Bounds on the charge gap of the cinnamyl radical in the Hubbard model

The molecule is C₉H₉, with the SMILES [CH2]C=Cc1ccccc1. Its nine carbons, numbered in that order, have one π orbital each, and the nine bonds are 1–2–…–9 and 4–9. The Hamiltonian is H = −t Σ hᵢⱼ + U Σ nᵢ↑nᵢ↓, where hᵢⱼ = Σσ (c†ᵢσ cⱼσ + h.c.) hops along a bond. Here t = 1 and U = 6, so energies are in units of t.

E(N) is the lowest energy of this finite lattice model with N π electrons and any spin. We bound Δ = E(10) + E(8) − 2E(9), the model's ionization energy less its electron affinity.

Bounds are rounded outwards (lower ones down, upper ones up). Differences and percentages come from the printed numbers.

The Hückel levels are ±2.1490, ±1.5434, ±1 (twice) and 0, so nine free electrons leave an open shell, with one in the orbital at 0. Atom by atom, the frontier orbital is (0.60, 0, −0.60, 0, 0.30, 0, −0.30, 0, 0.30) at 0. The graph is bipartite, so particle–hole symmetry gives E(10) = E(8) + 6.

energy | N = 8 | N = 9 | N = 10 | second difference
free electrons | −11.3848 | −11.3848 | −11.3848 | 0.0000
least interaction energy | 0 | 0 | 6 | 6
best determinant found (upper bounds) | −3.867 | −2.911 | 2.133 | 4.088
Lanczos vector (upper bounds) | −5.294 | −3.802 | 0.706 | 3.016

The Lanczos vectors have spins 0, 1/2 and 0. To prove Δ > 0, lower bounds on E(8) and E(10) must add up to more than 2×(−3.802) = −7.604. For each N we minimize ⟨H⟩ over moments for which ⟨A†B⟩ is a positive semidefinite matrix and ⟨A†(Σnᵢ − N)⟩ = 0, averaging over the symmetry (5↔9, 6↔8), and verify the dual solution in interval arithmetic. For N = 9 every multiplet has a member with total Sᶻ = ½, so that is fixed too. Rung 0 draws A and B from 1, cᵢσ, nᵢ, nᵢ↑nᵢ↓, cᵢ↑cᵢ↓ and the spins Sᵢ, and each later rung adds a family, all together with adjoints, spin-rotated images and i ↔ j.

rung | added | most moments | seconds | E(8) ≥ | E(9) ≥ | E(10) ≥ | Δ ≥ | Δ ≤
0 | – | 204 | 0.4 | −11.385 | −11.385 | −5.385 | −9.166 | 18.182
1 | nᵢ↓cᵢ↑ on the 9 atoms | 274 | 0.4 | −6.571 | −4.604 | −0.571 | 0.462 | 4.620
2 | Sᶻᵢcⱼ↑ + S⁻ᵢcⱼ↓ on the 9 bonds | 506 | 1.2 | −5.925 | −4.187 | 0.075 | 1.754 | 3.786
3 | Sᶻᵢcₖ↑ + S⁻ᵢcₖ↓ on the 10 pairs i, k two bonds apart | 915 | 3.9 | −5.776 | −4.017 | 0.224 | 2.052 | 3.446
4 | S⁺ᵢcⱼ↓ on the 9 bonds | 1369 | 8.3 | −5.775 | −4.008 | 0.225 | 2.054 | 3.428
5 | Sᶻᵢ(nⱼ↓ − ½)cⱼ↑ + S⁻ᵢ(nⱼ↑ − ½)cⱼ↓ on the 9 bonds | 1932 | 16 | −5.589 | −3.914 | 0.411 | 2.426 | 3.240
6 | c†c and cc on all 36 pairs (the D, Q and G conditions) | 3014 | 47 | −5.531 | −3.906 | 0.469 | 2.542 | 3.224
7 | nᵢcⱼ↑ on the 9 bonds | 3628 | 80 | −5.487 | −3.901 | 0.513 | 2.630 | 3.214

Rung 1 is the first to prove Δ > 0. By the last, nine electrons are favoured over both 8 and 10 for every chemical potential between −3.802 + 5.487 = 1.685 and 0.513 + 3.802 = 4.315. Rung 2 shows that the determinants' 4.088 is too high. The last brackets on the three energies are 0.193, 0.099 and 0.193 wide, which makes that on Δ 0.584 wide, or 19% of the trial states' |Δ|.

Rung 5 gives these bounds when it is told less about the sector.

rung 5 with | E(8) ≥ | E(9) ≥ | E(10) ≥ | Δ ≥ | Δ ≤
no condition on Sᶻ | −5.589 | −3.938 | 0.411 | 2.426 | 3.288
only ⟨Σnᵢ⟩ = N | −5.589 | −3.938 | 0.411 | 2.426 | 3.288

These are some of the last rung's uncertified moments, with the symmetry-averaged trial states' in brackets.

moment | N = 8 | N = 9 | N = 10
⟨n₁⟩ | 0.941 (0.942) | 1.000 (1.000) | 1.059 (1.058)
⟨n₂⟩ | 0.918 (0.918) | 1.000 (1.000) | 1.082 (1.082)
⟨n₃⟩ | 0.848 (0.818) | 1.000 (1.000) | 1.152 (1.182)
⟨n₄⟩ | 0.833 (0.831) | 1.000 (1.000) | 1.167 (1.169)
⟨n₅⟩ | 0.881 (0.883) | 1.000 (1.000) | 1.119 (1.117)
⟨n₆⟩ | 0.907 (0.918) | 1.000 (1.000) | 1.093 (1.082)
⟨n₇⟩ | 0.884 (0.889) | 1.000 (1.000) | 1.116 (1.111)
Σ⟨nᵢ↑nᵢ↓⟩ | 0.421 (0.434) | 0.545 (0.538) | 1.421 (1.434)

For other values of U rung 5 gives:

U | E(8) | E(9) | E(10) | Δ ≥ | trial Δ | Δ ≤
1 | [−9.732, −9.716] | [−9.380, −9.365] | [−8.732, −8.716] | 0.266 | 0.298 | 0.328
2 | [−8.410, −8.349] | [−7.718, −7.668] | [−6.410, −6.349] | 0.516 | 0.638 | 0.738
4 | [−6.626, −6.427] | [−5.339, −5.230] | [−2.626, −2.427] | 1.208 | 1.606 | 1.824
8 | [−4.939, −4.600] | [−3.041, −2.952] | [3.061, 3.400] | 4.026 | 4.704 | 4.882
16 | [−3.768, −3.415] | [−1.577, −1.533] | [12.232, 12.585] | 11.530 | 12.236 | 12.324